Density inequalities against level counting for Mt

In atomic units and in the continuum, 109 electrons around a fixed charge 109 have H = Σ (pᵢ²/2 − 109/rᵢ) + Σ 1/rᵢⱼ, with 5886 pairs. Bound the lowest energy E.

Final and intermediate bounds are rounded outwards (lower ones down, upper ones up) unless marked ≈, with the constant K rounded down. Gaps come from the printed bounds.

1. No repulsion. The kinetic energy at density ρ is at least K∫ρ^(5/3) (Lieb–Thirring), with K = 2.23 (Frank, Hundertmark, Jex and Nam), and Kρ^(5/3) − Wρ ≥ −cW₊^(5/2) with c = 0.4(0.6/K)^(3/2). Here c ≤ 0.0559. Write 109/r = W + 109/0.43, so that W > 0 only for r < 0.43 and ∫W₊^(5/2) = (5π²/4)·109^(5/2)·√0.43 ≤ 1004000. Then E ≥ −0.0559·1004000 − 109·109/0.43 ≥ −83760.

2. Screening. By Lieb and Oxford, Σ 1/rᵢⱼ averages at least the Hartree energy D less 1.68∫ρ^(4/3). Since 1.68ρ^(4/3) ≤ 0.05ρ^(5/3) + 0.84²ρ/0.05, that costs 0.84²·109/0.05 ≤ 1539 and leaves K = 2.18, with c ≤ 0.0578. By convexity D ≥ ∫ρu/r − ½∫u′²dr for any u(r) with u(0) = 0.
Take u = 109 − 109(1 − x)² for x = r/0.38 below 1, and u = 109 beyond. Then (109 − u)/r = W, with W = 109(1 − x)²/r inside and W = 0 outside.
½∫u′²dr = (109²·4/3)/0.76 ≤ 20850 and ∫W₊^(5/2) = 4π·(512/693)·109^(5/2)·√0.38 ≤ 710000, so
E ≥ −0.0578·710000 − 20850 − 1539 ≥ −63430.
With u = 109 − 109/(1 + 4r)² the potential left over has rW = 109/(1 + 4r)².
½∫u′²dr = 2·109²·4/5 ≤ 19010 and ∫W₊^(5/2) = (35π²/32)·109^(5/2)/√4 ≤ 669600, so
E ≥ −0.0578·669600 − 19010 − 1539 ≥ −59260.

3. Counting levels instead. Without repulsion the electrons fill the shells −11881/(2n²) as 2, 8, 18, 32, 49, and E ≥ −(11881/2)·(2 + 8/4 + 18/9 + 32/16 + 49/25) ≥ −59170.

4. A trial state. For this bound, take the filling 1s² 2p⁶ 2s² 3d¹⁰ 3s² 3p⁶ 4f¹⁴ 4s² 4p⁶ 4d¹⁰ 5g¹⁸ 5s² 5p⁶ 5d¹⁰ 5f¹³, which needn't be the atom's own. Average over determinants and drop exchange. By Newton's theorem each pair repels by at most ⟨1/r⟩ of its later member, so each subshell sees a point charge Z* and can be hydrogenic. Within a nodeless one there is a further factor 1 − C(4n, 2n)/16ⁿ, at most 5/8 for 1s, 0.73 for 2p, 0.78 for 3d, 0.81 for 4f and 0.83 for 5g. Some combination of hydrogenic 4f and 5f is orthogonal to the 4f already chosen, and serves as 5f with energy at most −Z*²/50; likewise for 2s, 3s, 3p, 4s, 4p, 4d, 5s, 5p and 5d.
1s²: Z* = 109 − 5/16 = 108.6875, energy −2·108.6875²/2 ≤ −11812
2p⁶: Z* = 109 − 2 − 2.5·0.73 = 105.175, energy −6·105.175²/8 ≤ −8296
2s²: Z* = 109 − 8 − 0.5 = 100.5, energy −2·100.5²/8 ≤ −2525
3d¹⁰: Z* = 109 − 10 − 4.5·0.78 = 95.49, energy −10·95.49²/18 ≤ −5065
3s²: Z* = 109 − 20 − 0.5 = 88.5, energy −2·88.5²/18 ≤ −870
3p⁶: Z* = 109 − 22 − 2.5 = 84.5, energy −6·84.5²/18 ≤ −2380
4f¹⁴: Z* = 109 − 28 − 6.5·0.81 = 75.735, energy −14·75.735²/32 ≤ −2509
4s²: Z* = 109 − 42 − 0.5 = 66.5, energy −2·66.5²/32 ≤ −276
4p⁶: Z* = 109 − 44 − 2.5 = 62.5, energy −6·62.5²/32 ≤ −732
4d¹⁰: Z* = 109 − 50 − 4.5 = 54.5, energy −10·54.5²/32 ≤ −928
5g¹⁸: Z* = 109 − 60 − 8.5·0.83 = 41.945, energy −18·41.945²/50 ≤ −633
5s²: Z* = 109 − 78 − 0.5 = 30.5, energy −2·30.5²/50 ≤ −37
5p⁶: Z* = 109 − 80 − 2.5 = 26.5, energy −6·26.5²/50 ≤ −84
5d¹⁰: Z* = 109 − 86 − 4.5 = 18.5, energy −10·18.5²/50 ≤ −68
5f¹³: Z* = 109 − 96 − 6 = 7, energy −13·7²/50 ≤ −12
The sum is −36227, and rounding up, E ≤ −36220.

Result: −59170 ≤ E ≤ −36220. Relative to the trial state's total binding, 36220, the gaps are 131% (Lieb–Thirring), 75.1% (quadratic screening), 63.6% (algebraic screening) and 63.4% (bare shells). A numerical mean field gives −38380 (uncertified), 20790 above the lower bound and 2160 below the upper. Steps 1 and 3 bound the same operator, and step 1 is 24590 lower. With its radius retuned it scales as 1/K, so the semiclassical K = 2.871 would give −83760·2.23/2.871 ≈ −65100. Screening wins back 24500, which is less than that loss of 24590.